Ising model on the square-kagome lattice, with J₁, J₂, J₃ and Y

The infinite square-kagome lattice has sites (−1,−1), (1,−1), (−1,1), (1,1) of type A and (3,0), (0,3) of type B, repeated with periods (6,0) and (0,6), with metric R² = x² + y². Each site has a spin σ = ±1, and H = Σ J σᵢσⱼ + Σ Y σᵢσⱼσₖσₗ, counting each pair once, with couplings labelled by symmetry class. Y acts on every image of the square (−1,−1), (1,−1), (−1,1), (1,1) (1/6 per site).

class | R² | example | pairs per site
1 | 4 | (−1,1) to (1,1), A–A | 2/3
2 | 5 | (1,1) to (3,0), A–B | 4/3
3 | 8 | (−1,−1) to (1,1), A–A | 1/3

Bound the ground-state energy per site, E₀, for (J₁, J₂, J₃, Y) = (5, −1, 5, 2), (4, −4, 1, 2) and (5, 3, 3, −2).

With spatial averages C = ⟨σᵢσⱼ⟩ and U = ⟨σᵢσⱼσₖσₗ⟩, the energy per site is E = (2/3)J₁C₁ + (4/3)J₂C₂ + (1/3)J₃C₃ + (1/6)YU. An inequality that holds in every state of a small cluster can be averaged over all the cluster's symmetry images. That makes it a linear constraint on these moments in any configuration, periodic or not. Below, a, b, c, … are the values on a cluster's sites, in order, and brackets give the classes of their pairs. Each step adds a constraint that the last optimum violates, and minimizes E again. The steps were picked from a wider search, with the final certificate known.

For (5, −1, 5, 2), E = (10/3)C₁ − (4/3)C₂ + (5/3)C₃ + (1/3)U. Term by term, E ≥ −20/3 at the moments (C₁, C₂, C₃, U) = (−1, 1, −1, −1).
On the right triangle a (1,−1), b (−1,1), c (1,1) [ac, bc in class 1; ab in 3], ⟨(a+b+c)²⟩ = 3 + 4C₁ + 2C₃ ≥ 1, as the sum is odd, so L₁ = 1 + 2C₁ + C₃ ≥ 0. It was −2 at the last optimum; now linear programming gives E ≥ −10/3 at (−1, 1, 1, −1).
On the triangle a (1,−1), b (3,0), c (1,1) [ac in 1; ab, bc in 2], (a−b+c)² ≥ 1 gives L₂ = 1 + C₁ − 2C₂ ≥ 0. It was −2; now E ≥ −8/3 at (0, 1/2, −1, −1).
On the square a (−1,−1), b (1,−1), c (−1,1), d (1,1) [ab, ac, bd, cd in 1; ad, bc in 3; abcd in U], ⟨(1−a)(1−b)(1−c)(1−d) + (1+a)(1+b)(1+c)(1+d)⟩ = 2 + 8C₁ + 4C₃ + 2U, so L₃ = 1 + 4C₁ + 2C₃ + U ≥ 0. It was −2; now E ≥ −2 at (0, 1/2, −1, 1).
The certificate is E + 2 = (2/3)L₂ + (2/3)L₃ + (1/3)(1 + C₃) + (1/3)(1 − U), in which no term is negative. From above, a search of periodic cells suggests σ = −1 only where 3x − y ≡ 2, 4, 9 mod 12 (12-site cell). Per cell 4 of 8, 4 of 16 and 4 of 4 pairs are antiparallel, which matches the optimum, so E₀ = −2.
Relative to the ordering energy (a uniformly random configuration’s energy minus this one’s), 2, the gap went 233%, 67%, 33%, 0, and dropping one constraint reopens it to 33% (L₂) or 33% (L₃). In this structure (0,3) and (0,9) and their periodic copies can each change at no cost, and no two share a term, so the residual entropy is at least (1/6) ln 2 per site.

For (4, −4, 1, 2), E = (8/3)C₁ − (16/3)C₂ + (1/3)C₃ + (1/3)U. With L₁ to L₃, E ≥ −10/3 at (1/2, 3/4, −1, −1).
On the sites of L₃, ⟨(1−a)(1+b)(1+c)(1−d) + (1+a)(1−b)(1−c)(1+d)⟩ = 2 − 8C₁ + 4C₃ + 2U, so L₄ = 1 − 4C₁ + 2C₃ + U ≥ 0. It was −4; now E ≥ −3 at (0, 1/2, 0, −1).
The certificate is E + 3 = (8/3)L₂ + (1/12)L₃ + (1/12)L₄ + (1/6)(1 + U). Take σ = +1 only where x − y ≡ 1 mod 3 (6-site cell). Per cell 2 of 4, 2 of 8 and 1 of 2 pairs are antiparallel, which matches the optimum, so E₀ = −3.
Relative to the ordering energy, 3, the gap went 11%, 0, and dropping one constraint reopens it to 144% (L₂), 5.6% (L₃) or 11% (L₄). For general couplings the multipliers are −2J₂/3 on L₂, (J₁ + J₂ + J₃)/12 on L₃, (J₃ − J₁ − J₂)/12 on L₄ and (Y − J₃)/6 on (1 + U). Varying J₂ alone, the proof holds for −5 ≤ J₂ ≤ −3.

For (5, 3, 3, −2), E = (10/3)C₁ + 4C₂ + C₃ − (1/3)U. With L₁ to L₄, E ≥ −20/3 at (−1, −1, 1, 1).
On the sites of L₂, (a+b+c)² ≥ 1 gives L₅ = 1 + C₁ + 2C₂ ≥ 0. It was −2; now E ≥ −10/3 at (0, −1/2, −1, 1).
The certificate is E + 10/3 = (2/3)L₁ + 2L₅ + (1/3)(1 + C₃) + (1/3)(1 − U). Take σ = +1 only at (1,−1), (−3,0), (1,1), (5,1), (−1,5), with periods (6,6), (6,−6) (12-site cell). Per cell 4 of 8, 12 of 16 and 4 of 4 pairs are antiparallel, which matches the optimum, so E₀ = −10/3.
Relative to the ordering energy, 10/3, the gap went 100%, 0, and dropping one constraint reopens it to 100% (L₅). Dropping just L₁ costs nothing. As C₁ = (1/2)L₁ − (1/2)(1 + C₃), any configuration within ε of E₀ has −(3/2)ε ≤ C₁ ≤ (3/4)ε.

The searches whose results were kept took 0.3 s.